A one-dimensional complex A₂B with contact forces

The real line holds two bosons A of mass 4 and charge −1 and one particle B of mass 9 and charge 1. H = Σpᵢ²/2mᵢ + Σgᵢⱼδ(xᵢ − xⱼ) over three pairs (ħ = 1), with the charges' products g(AA) = 1 and g(AB) = −1. Is A₂B stable, and where is the bottom E of its spectrum?

Decimal bounds, including those on the margin of stability, are rounded outwards (lower ones down, upper ones up). Percentages come from the printed bounds.

A pair of reduced mass μ has the cusp exp(−κ|x|), with κ = −μg: κ(AA) = −1 × 2 = −2 and κ(AB) = 1 × 36/13 = 36/13. So AB is bound at −½ × 36/13 × 1 = −18/13.

Hall–Post: the internal kinetic energy is the sum of the pairs' relative ones with weights (mᵢ + mⱼ)/17, and each weight divides that pair's energy. Dropping the AA repulsion leaves E ≥ −2 × (18/13)/(13/17) = −612/169 ≥ −3.6214.

Barta: E is at least the least Hψ/ψ of any positive ψ. The product ψ of the three cusps cancels every δ, and decays in each gap at the rate a = Σκ of the pairs spanning it. With vᵢ = −∂ᵢ ln ψ/mᵢ, the two orderings up to reflection have
ordering | a | v | Hψ/ψ = −Σ½mv² | probability
AAB | 10/13, 72/13 | −5/26, −31/26, 8/13 | −25/338 − 961/338 − 288/169 = −781/169 | 5/23
ABA | 10/13, 10/13 | −5/26, 0, 5/26 | −25/338 − 25/338 = −25/169 | 18/23
The least value, in AAB, proves E ≥ −781/169 ≥ −4.6214. The probabilities go as 1/Πa, halved for ABA with no separate mirror image, and averaging gives E ≤ −335/299 ≤ −1.1204.

The v need not be a gradient. Squaring ∂ᵢ + mᵢvᵢ proves E ≥ −max Σ½mv² whenever the separation speeds of two neighbours, before and after their exchange, add up to at least −2g: −2 for AA and 2 for AB. The optimum rounds to this, with v reversed and negated in mirror images.
ordering | v | Σ½mv²
AAB | 0, −0.87, 0.39 | 2.19825
ABA | −0.74, 0, 0.74 | 2.1904
In AAB, for instance, AA has 2 × (−0.87) = −1.74 and AB has 1.26 + 0.74 = 2 with ABA. Hence E ≥ −2.19825.

For an upper bound, let the rate in a gap depend freely on the two groups that it separates: a = 1.8 for A–AB and 4.9 for B–A₂.
ordering | probability | v | Σ½mv² | contacts Σga
AAB | 0.4235 | −0.45, −0.775, 49/90 | 2.940 | 1.8 − 4.9 = −3.1
ABA | 0.5765 | −0.45, 0, 0.45 | 0.8100 | −1.8 − 1.8 = −3.6
The unrounded entries give E ≤ −1.6760, and sums of 3, 8 and 24 such functions, with identical particles told apart and then symmetrized, give −1.7810, −1.8054 and −1.8091 (0.38 s).

Against E ≤ −1.8091, relative gaps are 100% for Hall–Post, 155% for Barta and 21% for the unrounded v, whose bound is −2.1954 (4 ms). Dropping the AA repulsion lowers that to −2.839. Uncertified, the optimum's multipliers (and the trial state) give probability 0.370 (0.513) to ABA and 0.630 (0.487) to AAB, while ⟨δ⟩ is under 0.01 (0.57) for AA and 2.20 (2.09) for AB.

Thresholds are −18/13 for A + AB and 0 for B + A₂. So A₂B is stable, by at least 0.4244 and at most 0.8108, against A + AB.